The saturation field of the Hubbard model on the hyperkagome lattice

Spin-½ electrons move on an infinite three-dimensional lattice with sites A, B, C, D, E and F in each cell. Each cell's bonds, with the far end's cell offset in brackets, are A–B, A–C, A–D, B–C, B–E, C–F, D–B(1,0,0), D–E(1,0,0), E–C(0,1,0), E–F(0,1,0), F–A(0,0,1), F–D(0,0,1). Each site has four bonds.

  H = −Σ_bonds t T_ij + Σ_sites U d_i,

with T_ij = Σ_σ (c†_iσ c_jσ + h.c.), n_i = n_i↑ + n_i↓ and d_i = n_i↑ n_i↓. Here t = 1 and U = 1. There is n = 1 electron per site. A field adds −ω times the total Sᶻ. What is the least ω = ω_c at which the state with all spins up is a ground state?

Bounds are rounded outwards (lower ones down, upper ones up), and Lanczos's values of Δ up; a tiny safety margin can shift even round values. Percentages come from the printed bounds.

A lower bound on ω_c. The polarized state cannot hop, and is an eigenstate of H with energy 0 per site. If one flipped spin changes H by Δ, a dilute gas of them wins for ω < −Δ. Apply 2 S⁻_A − S⁻_B − S⁻_C − S⁻_D + 2 S⁻_E − S⁻_F, summed over the cells R with phase exp(ik·R) at k = (0, 0, 0). Lanczos's recursion from this state has the diagonal elements 0, 1, 1, 1, 1 and squared couplings 12, 10, 7.6, 1761/190. Two vectors give Δ = 0.5 − √(0.25 + 12) ≤ −3.0000, and further ones −3.9999, −4.3311 and −4.5059.
A larger basis has every configuration, up to translation, that H reaches in a few steps from a flip within one site. At k = (0, 0, 0) the proved bounds are:
steps | configurations | ω_c is at least
1 | 30 | 3.3150
2 | 78 | 4.1199
3 | 174 | 4.4218
4 | 366 | 4.5656
5 | 690 | 4.7403
The flip can also fall apart. A hole at k = (0, 0, 0) changes H by at most −2.0000, and a distant down electron at k = (0, 0, 0) by at most −3.0000, so ω_c ≥ 5, which is better.

An upper bound. Spread the terms of one cell of H − ωSᶻ − μ Σ n_i over equivalent places in a cluster operator h. The whole is then a positive sum of symmetric copies of h, so if all spins up is lowest in each, it is an exact ground state. The table has the least ω for which this was proved, with each type of term's total shared equally and with the shares optimized. All sites are equivalent. Sites are named by position, so B100 is site B of cell (1,0,0).
row | sites | bonds | equal weights | optimized | excess over 5 | seconds
(a) | A000 B000 | 1 | 7.516 | 7.516 | 50% | <0.1
(b) | A000 B000 C000 | 3 | 5.363 | 5.363 | 7.3% | <0.1
(c) | A000 B000 C000 D000 | 4 | 6.609 | 5.349 | 7.0% | 0.2
(d) | D000 A100 B100 C100 E100 | 6 | 6.191 | 5.231 | 4.6% | 0.3
(e) | A000 D000 B100 E100 C110 F110 | 7 | 6.652 | 5.227 | 4.5% | 1
(f) | D010 E100 A110 B110 C110 E110 F110 | 9 | 6.327 | 5.174 | 3.5% | 4

Row (a), with sites numbered from 1 as listed, has bonds 12. At ω = 7.52 and μ = 0.251, take
  h = −12 T_12 + 6(d_1 + d_2)/2 − 1.506(n_1 + n_2)/2 − 45.12(Sᶻ_1 + Sᶻ_2)/2.
All spins up has −24.066. With Sᶻ lower by ½, 1, 3/2, … the lowest levels exceed that by about 0.03, 0.01, 22.59, 45.12. So ω_c ≤ 7.52. The table's 7.516 has a separate certificate, not shown, with less rounded coefficients.

Row (b) has bonds 12 13 23. At ω = 5.37 and μ = −0.323, take
  h = −12(T_12 + T_13 + T_23)/3 + 6(d_1 + d_2 + d_3)/3 + 1.938(n_1 + n_2 + n_3)/3 − 32.22(Sᶻ_1 + Sᶻ_2 + Sᶻ_3)/3.
All spins up has −14.172. The levels exceed that by about 0.02, 0.02, 0.09, 10.76, 21.50, 32.22. So ω_c ≤ 5.37. The table's 5.363 has a separate certificate.

Row (d) has bonds 13 15 23 24 34 35. At ω = 5.24 and μ = −0.392, take
  h = −8.029(T_13 + T_23 + T_34 + T_35)/4 − 3.971(T_15 + T_24)/2 + 3.137(d_1 + d_2 + d_4 + d_5)/4 + 2.863 d_3 + 1.924(n_1 + n_2 + n_4 + n_5)/4 + 0.428 n_3 − 21.216(Sᶻ_1 + Sᶻ_2 + Sᶻ_4 + Sᶻ_5)/4 − 10.224 Sᶻ_3.
All spins up has −13.368. The levels exceed that by about 0.01, 0.01, 0.03, 0.08, 1.51, 5.33, 10.54, 15.75, 23.52, 31.44. So ω_c ≤ 5.24. The table's 5.231 has a separate certificate.

Row (f) is best, and equal weights reach only 5.363. Result: 5 ≤ ω_c ≤ 5.174. So no larger complex can lie more than 0.174 per flip below the best of the trial states. The upper bound comes from row (f), by a separate certificate that is not shown.